Weighted clusters for the spin-1/2 Heisenberg model in a field on a modulated face-centred cubic lattice, J = (0.3, 1, 1, 0.2), h = 2

Spins 1/2 sit on an infinite face-centred cubic lattice with a periodic pattern of couplings. Its 3D cell has four sites (A1, A2, B1, B2), and B1(0,−1,0) is B1 shifted by (0,−1,0) cells. Each cell's 24 bonds form four symmetry classes:
class 1, J₁ = 0.3: A1–B1, A1–B1(0,−1,0), A1–B2, A1–B2(1,0,0), A2–B1(0,0,1), A2–B1(0,−1,1), A2–B2(0,0,1), A2–B2(1,0,1) (making sheets)
class 2, J₂ = 1: A1–A2, A1–A2(1,0,0), A1–A2(0,−1,0), A1–A2(1,−1,0) (making sheets)
class 3, J₃ = 1: A1–B1(0,−1,1), A1–B1(1,−1,1), A1–B2(1,0,1), A1–B2(1,−1,1), A2–B1, A2–B1(−1,0,0), A2–B2, A2–B2(0,1,0) (making sheets)
class 4, J₄ = 0.2: B1–B2, B1–B2(1,0,0), B1–B2(0,1,0), B1–B2(1,1,0) (making sheets)
H = Σ J Sᵢ·Sⱼ − h Σ Sᶻᵢ counts each bond once, with h = 2 and ħ = 1. Bound the ground-state energy per site, e.

Bounds are rounded outwards (lower ones down, upper ones up), and the levels in the term-by-term sum down. Gaps and percentages come from the printed numbers.

Let c₁, c₂, c₃, c₄ be the means of ⟨S·S⟩ over each class and m(A), m(B) those of ⟨Sᶻ⟩ over each letter's sites. Then e = 0.6 c₁ + c₂ + 2c₃ + 0.2 c₄ − m(A) − m(B). Let each bond take the field (5/23)|J| from an A site and (1/3)|J| from a B site. One bond splits by its total Sᶻ, with levels −0.075 ± √(0.15² + (2/115)²), −7/920, 29/184 in class 1; −0.75, 0.25, 3/92, 43/92 in class 2; −0.25 ± √(0.5² + (4/69)²), −7/276, 145/276 in class 3; −0.15, 0.05, −1/60, 7/60 in class 4. Term by term, e ≥ −2 × 0.2261 − 0.75 − 2 × 0.7534 − 0.15 = −2.8590.

Any state bounds e from above. These repeat a unit along the given cell vectors, perhaps with commuting or disjoint gates on top, so that interval arithmetic can evaluate them on the infinite lattice.
optimized unit | repeated by | e ≤
eight unentangled spins | (1,0,0) (1,−1,2) (0,1,0) | −0.8108
eight spins with 48 commuting gates exp(−iθSᶻSᶻ), one a bond, in local axes | (1,0,0) (1,−1,2) (0,1,0) | −0.9171
one 16-site cluster | (1,1,0) (1,−1,0) (0,1,−2) | −0.8750
one 16-site cluster joined by four 4-site gates | (1,1,0) (1,−1,2) (1,−1,0) | −0.9067

For Anderson's cluster bound, spread one cell's total couplings, 2.4 for c₁, 4 for c₂, 8 for c₃, 0.8 for c₄, −4 for m(A) and −4 for m(B), over the matching terms in a cluster, to make an operator W. Averaged over its symmetry copies, ⟨W⟩ = 4e in the ground state, so e ≥ λ/4 for its lowest eigenvalue λ. The weights can be tuned, and other terms added with weights that cancel over equivalent places, since neither changes that average. These are six of 50 clusters tried with tuned weights, each the best trade-off of bound and simplicity in its size range, except V, picked as a weaker contrast:
I, a class-3 bond with four of its 18 neighbours: A1, B1(0,−1,1), A2, A2(0,−1,0), B2(1,0,1), B2(1,−1,1)
II, a tetrahedron with four of its 24 neighbours: A1, A2, B1, B2, A1(−1,1,−1), A1(−1,1,0), B1(−1,0,0), B2(0,1,0)
III, A1 with eight of its twelve neighbours and one further site: A1, B1(0,−1,1), B2(1,0,1), B1(1,−1,1), B2(1,−1,1), A2(1,−1,1), A2, A2(1,0,0), A2(0,−1,0), A2(1,−1,0)
IV, a class-3 bond with nine of its 18 neighbours: A1, B1(0,−1,1), A2(1,−1,1), B1(1,−1,1), B2(1,0,1), B2(1,−1,1), A2, A2(0,−1,0), A1(−1,0,0), A2(1,0,0), A2(1,−1,0)
V, a class-4 square with eight of its 26 neighbours: B1, B2, B1(0,−1,0), B2(1,0,0), A1(0,0,−1), A1(−1,0,−1), A1(0,1,−1), A1(−1,1,−1), A2(1,0,−1), A2(−1,0,−1), A2(0,1,−1), A2(0,−1,−1)
VI, a class-4 square with ten of its 26 neighbours: B1, B2, B1(−1,0,0), B2(0,1,0), A2, A1(−1,1,−1), A1, A1(−1,0,0), A1(0,1,0), A2(0,0,−1), A1(−1,1,0), A2(−1,0,−1), A2(0,1,−1), A2(−1,1,−1)

The table has certified lower bounds on e, with the number of free weights in brackets. The gap is from a row's best bound to the best trial state's energy, relative to that energy's magnitude, 0.9171.
cluster | sites | bonds by class | equal weights | tuned weights | added pair terms | added three-site terms | gap | seconds
I | 6 | 4+2+3+2 | −1.5246 | −1.1391 (4) | −1.1391 (8) | −1.1391 (14) | 24% | 0.2
II | 8 | 4+2+8+4 | −1.3755 | −1.0789 (4) | −1.0783 (8) | −1.0782 (22) | 18% | 0.9
III | 10 | 8+4+8+4 | −1.4477 | −1.0115 (3) | −1.0112 (5) | −1.0108 (12) | 10% | 1
IV | 11 | 8+6+9+4 | −1.3795 | −1.0007 (18) | −0.9964 (58) | not run | 8.6% | 3
V | 12 | 4+8+8+4 | −1.3655 | −1.1291 (1) | −1.1198 (3) | −1.1152 (7) | 22% | 2
VI | 14 | 16+8+8+4 | −1.5325 | −1.0023 (1) | none free | not run | 9.3% | 4
On IV, tuned weights close 82% of the gap from −1.3795 and added pair terms 0.93%. The 11 sites of IV beat the 12 of V by 0.1188.

Number the sites of VI from 1 to 14. Each row's terms share its weight evenly.
for | terms | equal weight | mean in a ground state of that W | tuned weight
c₁ | 1–7, 1–9, 1–10, 1–13, 2–7, 2–8, 2–10, 2–12, 3–8, 3–11, 3–12, 3–14, 4–9, 4–11, 4–13, 4–14 | 2.4 | 0.238 | 2.4
c₂ | 5–7, 5–8, 5–9, 5–11, 6–10, 6–12, 6–13, 6–14 | 4 | −0.271 | 4
c₃ | 1–5, 1–6, 2–5, 2–6, 3–5, 3–6, 4–5, 4–6 | 8 | −0.340 | 8
c₄ | 1–2, 1–4, 2–3, 3–4 | 0.8 | 0.250 | 0.8
m(A) | 5, 6 | −0.8 | −0.396 | −3.4
m(A) | 7, 8, 9, 10, 11, 12, 13, 14 | −3.2 | 0.495 | −0.6
m(B) | 1, 2, 3, 4 | −4 | 0.459 | −4
Equal weights let m(A) be −0.396 on site 5 but 0.495 on the equivalent site 7. Tuning gives these two terms the weights −1.7 and −0.075, and both means become −0.035 in a mixture of the tuned W's lowest states. For total Sᶻ = −2, −1, 0, 1, 2, W's lowest levels are −3.9801, −4.0048, −4.0108, −4.0098, −4.0053, and no other sector goes below the least of them. With these rounded weights, interval Cholesky factorization proves W ≥ −4.0109, so e ≥ −1.0028. The table's −1.0023 comes from a separate certificate, with the weights tuned to seven decimals.

The best lower bound is the table's entry for IV with added pair terms, whose certificate isn't printed. So −0.9964 ≤ e ≤ −0.9171, which is 0.1063 to 0.1856 below the unentangled state's −0.8108.
uncertified mean | optimum of cluster IV | best trial state | difference × coefficient in e
c₁ | 0.1005 | 0.1248 | 0.0146
c₂ | −0.2865 | −0.2835 | 0.0030
c₃ | −0.2359 | −0.1991 | 0.0736
c₄ | 0.2415 | 0.2381 | −0.0007
m(A) | −0.0270 | −0.0257 | −0.0013
m(B) | 0.3738 | 0.3837 | −0.0099
The last column adds up to 0.0793, which is cluster IV's gap.

Retuning cluster IV, without added terms, at other values of h gives these bounds, beside some of its uncertified means:
h | e ≥ | m(A) | m(B)
0.5 | −0.8005 | −0.11 | 0.30
1 | −0.8538 | −0.09 | 0.33
1.5 | −0.9203 | −0.06 | 0.35
2.5 | −1.0954 | 0.01 | 0.40
3 | −1.2038 | 0.04 | 0.41
4 | −1.4582 | 0.12 | 0.44
Used as a trial state at another h, the original ground state has energy e + (−0.5 m(A) − 0.5 m(B))(h − 2), which can't be below that row's bound. Since e ≤ −0.9171, h = 4 gives 0.5 m(A) + 0.5 m(B) ≤ (−1.4582 + 0.9171)/(−2) ≤ 0.271 and h = 0.5 gives 0.5 m(A) + 0.5 m(B) ≥ (−0.8005 + 0.9171)/1.5 ≥ 0.077.